C₂¹¹⁺ at a bond length of 0.6, lowest πg state: a two-sided bound from Temple's inequality, and the terms that raise the lower bound

An electron moves around two fixed nuclei on the z axis: A, of charge 6, at z = −0.3, and B, of charge 6, at z = 0.3. Its distances are a from A and b from B. E is the lowest level with angular momentum 1 about the z axis that is odd in z. In atomic units, without the constant Coulomb energy between A and B,
  H = −∇²/2 + V, with V = −6/a − 6/b.
The task is to bound E from both sides, without a basis set. Proved bounds are rounded outwards at each step, starting from unrounded values. The window and the final percentages come from the printed energies, and a number after “at most” is rounded up.

The configurations are |a − b| ≤ 0.6 ≤ a + b. Let c = (a² + b² − 0.36)/(2ab), the cosine of the angle between the directions to A and B. Also z = (a² − b²)/1.2. The lowest state is unique and has no nodes beyond those that its symmetry forces, so it is χ times a function of a and b that is symmetric in a and b, where χ = (x + iy)z. As ∇²χ = 0, ∇²(χf) = χΔf, where Δf = ∇²f + 2∇χ·∇f/χ. Then
  |∇a|² = 1, |∇b|² = 1, ∇a·∇b = c, Δa = 3/(5az) + 6/a, Δb = 6/b − 3/(5bz).

Let E₁ be the next level among states of this form, or the start of their continuum if there is none. On these states (H − E)(H − E₁) ≥ 0, as no level lies between. For a trial state with mean ⟨H⟩ < E₁ and variance σ² = ⟨H²⟩ − ⟨H⟩², that gives
  ⟨H⟩ − σ²/(E₁ − ⟨H⟩) ≤ E ≤ ⟨H⟩ (Temple's inequality).
E₁ may be replaced by a proved lower bound that is still above ⟨H⟩, but not by a variational estimate, which is too high. So first bound E₁ from below.

In every state of this symmetry ⟨1/a⟩ = ⟨1/b⟩, so both nuclei may be put at A. Dropping the condition on parity can then only lower each level. The result is hydrogen-like, with levels −72/n², and among all states with this angular momentum about the axis there is one with n = 2 below those with n = 3. This proves E₁ ≥ −8.

So use E₁ ≥ −8. Now take ψ = χP exp(−S). For any function g,
  H(χg exp(−S)) = χ(Wg + ∇S·∇g − Δg/2) exp(−S), with W = V + ΔS/2 − |∇S|²/2.
The variance is the mean square of Hψ/ψ − ⟨H⟩, the deviation of the local energy. Each round shows how much of it lies in a few regions, but chooses its term by scanning a fixed list of 12 terms for P and 2 for S. A constant in a denominator is tried at two values, and the better is used. Terms are ranked by the lower bound that they give. The best term, one of the next four, the one with the lowest ⟨H⟩ and a few drawn at random are shortlisted and optimized more thoroughly, and the best of them is kept. A large variational calculation, which is no part of the proof, is done first to set the regions and the constants, to measure gains and to judge when to stop.
The tables below are only computed. Those of the shortlists use unrounded values, and leave out near-ties with the best. For each state that is kept, P is optimized again after S is rounded, and ⟨H⟩ and σ² are enclosed by quadrature with rigorous error bounds.

Start with S = 2.2(a + b) and P = 1.
Then ⟨H⟩ ≈ −8.2858 and σ² ≤ 0.536. Temple's correction is at most 0.536/0.285 ≤ 1.89, which proves −10.18 ≤ E ≤ −8.285.

Round 1. The variance in a few regions, which may overlap, is:
  region | probability | share of σ² | mean deviation there
  min(a, b) < 0.3 | 6% | 69% | −1.4
  min(a, b) > 1.2 | 6% | 3% | −0.47
  c < 0.5 | 8% | 52% | −0.2
With S = α(a + b), some shortlisted terms for P have these values of ∇S·∇g − Δg/2:
  g = 1/(a + b): 3/(10az(a + b)²) − 3/(10bz(a + b)²) + 3/(a(a + b)²) + 3/(b(a + b)²) − 2α(1 + c)/(a + b)² − 2(1 + c)/(a + b)³
  g = (a + b)³: −9(a + b)²/(10az) + 9(a + b)²/(10bz) − 9(a + b)²/a − 9(a + b)²/b − 6(1 + c)(a + b) + 6α(1 + c)(a + b)²
  g = a + b: −3/(10az) + 3/(10bz) − 3/a − 3/b + 2α + 2αc
With all the parameters optimized again for each shortlisted term:
  term | its coefficient | ⟨H⟩ | σ² | lower bound
  1/(0.5 + a)² + 1/(0.5 + b)² in P | 0.13 | −8.3012 | 0.0711 | −8.537
  1/(a + b) in P | 0.40 | −8.2963 | 0.234 | −9.085
  1/(2 + a)³ + 1/(2 + b)³ in P | 88 | −8.3018 | 0.0985 | −8.628
  (a + b)³ in P | 0.034 | −8.2890 | 0.346 | −9.49
  a + b in P | no gain (meaning under about 1% of what is left to gain)
Keep 1/(0.5 + a)² + 1/(0.5 + b)² in P, although 1/(2 + a)³ + 1/(2 + b)³ in P gives a lower ⟨H⟩. Rounded, S = 2.05(a + b) and P = 1 + 0.13(1/(0.5 + a)² + 1/(0.5 + b)²).
Then ⟨H⟩ ≈ −8.3012 and σ² ≤ 0.0713. Temple's correction is at most 0.0713/0.301 ≤ 0.237, which proves −8.539 ≤ E ≤ −8.301.

Round 2. The variance in a few regions, which may overlap, is:
  region | probability | share of σ² | mean deviation there
  min(a, b) < 0.3 | 7% | 26% | −0.19
  min(a, b) > 1.2 | 7% | 1% | 0.031
  c < 0.5 | 8% | 26% | 0.11
With S = α(a + b), some shortlisted terms for P have these values of ∇S·∇g − Δg/2:
  g = a² + b²: −14 + 2αa + 2αb + 2αac + 2αbc
  g = (a − b)⁴: −18(1 − 5a² + 10ab − 5b²)(a − b)²/(5ab)
  g = (a + b)²: 3a/(5bz) − 3b/(5az) − 14 − 6a/b − 6b/a − 2c + 4αa + 4αb + 4αac + 4αbc
With all the parameters optimized again for each shortlisted term:
  term | its coefficient | ⟨H⟩ | σ² | lower bound
  a² + b² in P | 0.51 | −8.3028 | 0.0278 | −8.395
  (a − b)² in S | −0.12 | −8.3035 | 0.0476 | −8.460
  (a − b)⁴ in P | 0.25 | −8.3029 | 0.0587 | −8.497
  (a + b)² in P | no gain
  1/(2 + a)³ + 1/(2 + b)³ in P | 48 | −8.3022 | 0.0521 | −8.475
Keep a² + b² in P, although (a − b)² in S gives a lower ⟨H⟩. Rounded, S = 2.6(a + b) and P = 1 + 0.04(1/(0.5 + a)² + 1/(0.5 + b)²) + 0.5(a² + b²).
Then ⟨H⟩ ≈ −8.30264 and σ² ≤ 0.0282. Temple's correction is at most 0.0282/0.302 ≤ 0.0934, which proves −8.3961 ≤ E ≤ −8.3026.

Round 3. The variance in a few regions, which may overlap, is:
  region | probability | share of σ² | mean deviation there
  min(a, b) < 0.3 | 7% | 17% | −0.06
  min(a, b) > 1.2 | 6% | 17% | −0.18
  c < 0.5 | 8% | 18% | 0.08
With all the parameters optimized again for each shortlisted term:
  term | its coefficient | ⟨H⟩ | σ² | lower bound
  (a + b)³ in P | no gain
  a + b in P | −0.18 | −8.3032 | 0.0220 | −8.376
  (a − b)² in S | −0.095 | −8.3045 | 0.0173 | −8.361
  1/(3 + a + b) in P | 3.5 | −8.3028 | 0.0249 | −8.385
  1/(2 + a)² + 1/(2 + b)² in P | 1.7 | −8.3031 | 0.0232 | −8.380
Keep (a − b)² in S. Rounded, S = 2.5(a + b) − 0.1(a − b)² and P = 1 + 0.037(1/(0.5 + a)² + 1/(0.5 + b)²) + 0.34(a² + b²).
Then ⟨H⟩ ≈ −8.30457 and σ² ≤ 0.0174. Temple's correction is at most 0.0174/0.304 ≤ 0.0573, which proves −8.3619 ≤ E ≤ −8.3045.

Round 4. The variance in a few regions, which may overlap, is:
  region | probability | share of σ² | mean deviation there
  min(a, b) < 0.3 | 7% | 61% | within ±0.005
  min(a, b) > 1.2 | 7% | 6% | −0.04
  c < 0.5 | 8% | 55% | −0.02
With S = α(a + b) + β(a − b)², some shortlisted terms for P have these values of ∇S·∇g − Δg/2:
  g = a + b: −3/(10az) + 3/(10bz) − 3/a − 3/b + 2α + 2αc
  g = (a − b)⁴: −6(a − b)³/(5az) − 6(a − b)³/(5bz) − 12(a − b)³/a + 12(a − b)³/b + 12(a − b)²(c − 1) + 16β(1 − c)(a − b)⁴
  g = 1/(a + b): 3/(10az(a + b)²) − 3/(10bz(a + b)²) + 3/(a(a + b)²) + 3/(b(a + b)²) − 2α(1 + c)/(a + b)² − 2(1 + c)/(a + b)³
  g = (a + b)²: 3a/(5bz) − 3b/(5az) − 14 − 6a/b − 6b/a − 2c + 4αa + 4αb + 4αac + 4αbc
With all the parameters optimized again for each shortlisted term:
  term | its coefficient | ⟨H⟩ | σ² | lower bound
  1/(2 + a)² + 1/(2 + b)² in P | 0.67 | −8.3045324 | 0.0159 | −8.3567
  a + b in P | −0.095 | −8.3045362 | 0.0156 | −8.3557
  (a − b)⁴ in P | −0.11 | −8.3045824 | 0.0165 | −8.3586
  1/(a + b) in P | 0.33 | −8.3052631 | 1.83×10⁻⁵ | −8.305323
  1/(2 + a)³ + 1/(2 + b)³ in P | 0.97 | −8.3045326 | 0.0160 | −8.3571
  (a + b)² in P | 0.53 | −8.3046671 | 0.0113 | −8.3418
Keep 1/(a + b) in P. Rounded, S = 2.066(a + b) − 0.295(a − b)² and P = 1 − 0.0001(1/(0.5 + a)² + 1/(0.5 + b)²) + 0.0054(a² + b²) + 0.326/(a + b).
Then ⟨H⟩ ≈ −8.30526313 and σ² ≤ 1.86×10⁻⁵. Temple's correction is at most 1.86×10⁻⁵/0.305 ≤ 6.10×10⁻⁵, which proves −8.3053242 ≤ E ≤ −8.3052631.

Round 5. The variance in a few regions, which may overlap, is:
  region | probability | share of σ² | mean deviation there
  min(a, b) < 0.3 | 7% | 47% | −0.004
  min(a, b) > 1.2 | 7% | 7% | 0.0011
  c < 0.5 | 7% | 43% | −0.001
With S = α(a + b) + β(a − b)², some shortlisted terms for P have these values of ∇S·∇g − Δg/2:
  g = (a − b)⁶: −9(a − b)⁵/(5az) − 9(a − b)⁵/(5bz) − 18(a − b)⁵/a + 18(a − b)⁵/b + 30(a − b)⁴(c − 1) + 24β(1 − c)(a − b)⁶
With all the parameters optimized again for each shortlisted term:
  term | its coefficient | ⟨H⟩ | σ² | lower bound
  1/(2 + a)² + 1/(2 + b)² in P | 0.19 | −8.30526346 | 1.24×10⁻⁵ | −8.3053041
  1/(2 + a)³ + 1/(2 + b)³ in P | 0.23 | −8.30526346 | 1.23×10⁻⁵ | −8.3053039
  (a − b)⁶ in P | −0.023 | −8.30526327 | 6.47×10⁻⁶ | −8.3052845
  1/(3 + a + b) in P | 0.61 | −8.30526348 | 1.24×10⁻⁵ | −8.3053042
  (a − b)⁴ in P | −0.013 | −8.30526328 | 5.43×10⁻⁶ | −8.3052811
  (a + b)² in P | 0.050 | −8.30526285 | 1.63×10⁻⁵ | −8.3053161
  (a − b)⁴ in S | 0.010 | −8.30526330 | 5.01×10⁻⁶ | −8.3052797
Keep (a − b)⁴ in S, although 1/(3 + a + b) in P gives a lower ⟨H⟩. Rounded, S = 2.066(a + b) − 0.2982(a − b)² + 0.01(a − b)⁴ and P = 1 + 0.00026(1/(0.5 + a)² + 1/(0.5 + b)²) + 0.0054(a² + b²) + 0.325/(a + b).
Then ⟨H⟩ ≈ −8.30526333 and σ² ≤ 5.13×10⁻⁶. Temple's correction is at most 5.13×10⁻⁶/0.305 ≤ 1.69×10⁻⁵, which proves −8.3052803 ≤ E ≤ −8.3052633.
The last table's best bound is within the search's tolerance of the large calculation's E, so stop here.

The window is 1.7×10⁻⁵ wide, at most 2.1×10⁻⁶ of the binding energy below the continuum for this symmetry at 0. The large variational calculation gives E ≈ −8.3052637 and E₁ ≤ −4.55 (computed). So 98% of the window lies below E, and a better bound on E₁ could cut Temple's correction by at most 92%.